Three electrons on a sphere around a monopole

Three electrons move on a continuous sphere of radius R = 5 bohr, pierced evenly by five flux quanta (all Landau levels, no Zeeman term). In units of R and ħ²/mR², and with kinetic momenta π, H = Σ½πᵢ² + ΣV over three pairs, with V = 5/r along the chord r. E is the lowest level with S = 3/2, L = 9/2.

Bounds are rounded outwards (lower ones down, upper ones up). Gaps come from the printed numbers.

Shells l = 5/2, 7/2, 9/2, 11/2, … have energies 1.25, 4.75, 9.25, 14.75, … This symmetry first occurs in the configuration (5/2)³, and has 1, 2, 3, 3, 1, 6, 2, … multiplets at kinetic energies 3.75, 7.25, 10.75, 11.75, 14.25, 15.25, 17.25, … So r ≤ 2 gives E ≥ 3.75 + 3 × 2.5 = 11.25.

In Legendre polynomials 1/r = ΣPₖ and r = 4/3 − (4/5)P₁ − (4/21)P₂ − (4/45)P₃ − (4/77)P₄ − … By exchange symmetry and angular momentum J, that state and the first of some other symmetries have these numbers of pairs.
pair | J | ⟨1/r⟩ = ⟨P₀⟩ + ⟨P₁⟩ + … | ⟨r⟩ | S = 3/2, L = 9/2 | S = 1/2, L = 9/2 | S = 1/2, L = 11/2 | S = 3/2, L = 5/2
(5/2)², antisymmetric | 0 | 1 − 5/7 + 5/14 − 5/42 + 1/42 + … = 6/11 | 24/13 | 0 | 0 | 0 | 2/3
(5/2)², antisymmetric | 2 | 1 − 23/49 + 1/28 + 29/588 − 1/84 + … = 325/539 | 1700/1001 | 9/14 | 33/28 | 0 | 5/6
(5/2)², antisymmetric | 4 | 1 + 5/49 − 5/28 − 95/1764 − 1/252 + … = 4199/4851 | 1292/1001 | 33/14 | 9/28 | 3/2 | 3/2
(5/2)², symmetric | 3 | 1 − 11/49 − 29/196 + 79/1764 + 19/1764 + … = 1105/1617 | 1.5366 | 0 | 5/12 | 13/18 | 0
(5/2)², symmetric | 5 | 1 + 25/49 + 25/196 + 25/1764 + 1/1764 + … = 4199/2541 | 0.89959 | 0 | 13/12 | 7/9 | 0
For S = 3/2, L = 9/2, first order is 3.75 + 5 × (0.3876 + 2.0403), so E ≤ 15.890. Bazley's V ≥ Π(ΠV⁻¹Π)⁻¹Π, with Π projecting on this configuration, puts 1/⟨r⟩ for ⟨1/r⟩, giving 3.75 + 5 × (0.3785 + 1.8262) ≈ 14.774, but the untouched levels start at 7.25, so only that much is proved.

Projecting V + c on all products under a kinetic cut leaves the others above cut − 3c. For example 1/(V + 12.6) ≈ 0.0591 − 0.0117P₁ − 0.00790P₂ − 0.00571P₃ − … Against Rayleigh–Ritz there, relative to the Coulomb shift 11.2:
cut | multiplets | c | lower | upper | gap | time
10.75 | 3 | 0 | 10.750 | 15.119 | 39% | 20 ms
15.25 | 10 | 0.1 | 14.914 | 14.986 | 0.64% | 30 ms
19.75 | 22 | 1.6 | 14.931 | 14.956 | 0.22% | 90 ms
27.25 | 46 | 4.1 | 14.9399 | 14.9481 | 0.073% | 0.16 s
37.25 | 93 | 7.4 | 14.9421 | 14.9468 | 0.042% | 0.67 s
52.75 | 194 | 12.6 | 14.9437 | 14.9456 | 0.017% | 10 s (with set-up for all rows)
At the last cut c = 0 would give 14.9423. Altogether 14.9437 ≤ E ≤ 14.9456. In the trial state's main configurations, the projected (and trial) state has weight 0.840 (0.840) in (5/2)³, 0.143 (0.144) in (5/2)²(7/2), 0.007 (0.008) in (5/2)(7/2)², 0.005 (0.005) in (5/2)²(9/2) and 0.002 (0.002) in (5/2)(7/2)(9/2), and its pairs average P₁ ≈ −0.198 (−0.198), P₂ ≈ −0.125 (−0.125) and P₃ ≈ 0.012 (0.012).

The same method encloses those other symmetries' lowest levels.
symmetry | first in | first order | lowest level | against E
S = 1/2, L = 9/2 | (5/2)³ | 3.75 + 5 × (0.7106 + 0.2782 + 0.2847 + 1.7902) ≈ 19.069 | [15.838, 15.860] | 0.8924 to 0.9163 above
S = 1/2, L = 11/2 | (5/2)³ | 3.75 + 5 × (1.2984 + 0.4935 + 1.2853) ≈ 19.136 | [16.016, 16.030] | 1.0704 to 1.0863 above
S = 3/2, L = 5/2 | (5/2)³ | 3.75 + 5 × (0.3636 + 0.5025 + 1.2984) ≈ 14.573 | [14.0940, 14.0967] | 0.8470 to 0.8516 below